Torsional levels of 3-fluoropropene

Let φ be the F–C–C–C dihedral angle of 3-fluoropropene (SMILES C=CCF). In cm⁻¹, on 2π-periodic functions,

H = −(d/dφ)F(d/dφ) + V, F = 2.63 + 0.46 cos φ + 0.26 cos 2φ,
V = 454 + 51 cos φ − 57 cos 2φ − 432 cos 3φ − 15 cos 4φ − 9 cos 5φ + 8 cos 6φ.

V was fitted to MP2/def2-TZVPP energies along a relaxed scan (rms error under 0.5 cm⁻¹ before rounding), and F to the inverse reduced moment of inertia; the rounded numbers define H. Let E₀ < E₁ < … be the levels whose states are even in φ. Bound the ground level E₀ and the spacings above it, and find what they prove about the shape of 3-fluoropropene. All claims are about this model, not about experiment.

Bounds, including derived ones, the tabulated min U and any figure marked "at least", are rounded outwards (lower ones down, upper ones up). Percentages come from the printed numbers.

Between 0° and 180°, V peaks at 60° (951.2) and 180° (780.0). The well at 0° has V = 0.00 and V″ = 4242.0, so its harmonic quantum is √(2·3.3500·4242.0) = 168.59 and its harmonic ground level 84.30. The well at 122° has V = 42.43 and V″ = 3286.7, so its harmonic quantum is √(2·2.2726·3286.7) = 122.22 and its harmonic ground level 103.54.

For any S(φ), Barta's inequality with exp S gives E₀ ≥ min U, where U = V − (FS′)′ − FS′². A cosine series S makes U a polynomial in cos φ, whose minimum is checked by Sturm's theorem.

S = 4 cos φ gives U ≈ 434.0 + 59.2 cos φ − 36.2 cos 2φ − 428.6 cos 3φ − 14.0 cos 4φ − 9.0 cos 5φ + 8.0 cos 6φ, with the minima 13.4 at 0° and 11.7 at 122°.

S = 3.3 cos φ + 1.6 cos 2φ gives a U with the minima 32.5 at 0° and 32.1 at 122°.

S = 1.4 cos φ + cos 2φ + 2.06 cos 3φ gives a U with the minima 78.62 at 8° and 78.63 at 122°.

cosines in S | best min U found | distance to the upper bound 81.966554, relative to the zero-point energy 82.0 | time
1 | 11.7 | 86% | 70 ms
2 | 32.0 | 61% | 90 ms
3 | 78.6 | 4.1% | 100 ms
4 | 81.899 | 0.082% | 200 ms
6 | 81.9641 | 0.0030% | 600 ms
8 | 81.966544 | 1.2×10⁻⁵% | 700 ms

Excited levels need another argument. Keep cos mφ for m ≤ M. Within the omitted waves H ≥ 2.26m², and only the first 6 of them couple back, so a finite matrix bounds every level from below. That floor passes E₁ only from m ≈ √(102.9/2.26) = 6.7. The upper ends are Ritz values, and the results after this table use M = 28.

M | E₀ | E₁ | time
4 | [−75, 150] | [−34, 162] | 6 ms
8 | [33, 89] | [62, 113] | 9 ms
12 | [81.31, 82.25] | [101.8, 103.4] | 10 ms
16 | [81.9622, 81.9703] | [102.8726, 102.8790] | 20 ms
20 | [81.966540, 81.966570] | [102.87553, 102.87565] | 20 ms
24 | [81.966553, 81.966554] | [102.875570, 102.875572] | 20 ms
28 | [81.966553, 81.966554] | [102.875571, 102.875572] | 30 ms

In this table Barta's bound with 4 cosines is passed at M = 16. The lowest harmonic level, 84.30, is too high by at least 2.3.

With E₁ in [102.875571, 102.875572], the spacing E₁ − E₀ is 20.909 to 20.910. The same truncation works in the other sector, where the bounds are subtracted before rounding. Among sin mφ, the lowest level is 20.909 to 20.910 above E₀. E₀ is about 698.0 below the lowest peak, at 180°.

Which levels belong to the well at 122°? A Ritz vector's residual, over the certified distance to the neighbouring levels, bounds the error in any probability (Davis–Kahan), here by 3×10⁻⁵. The weights from 60° to 180°, with its symmetric images, are:

level | energy | weight
E₀ | [81.966553, 81.966554] | ≤ 0.001
E₁ | [102.875571, 102.875572] | ≥ 0.999

So E₁ is the first of these levels to lie mostly in that range, and it is below the well's rim, 951.2. That conformer of 3-fluoropropene is 20.909 to 20.910 cm⁻¹ above the ground level. Against the well at 0°, the minima alone would say 42.43, and the harmonic levels 19.24.

Gaps and ratios use the printed bounds unless stated. Intermediate decimals and uncertified values are each rounded from full precision, but the harmonic levels and the differences between wells use the printed ones.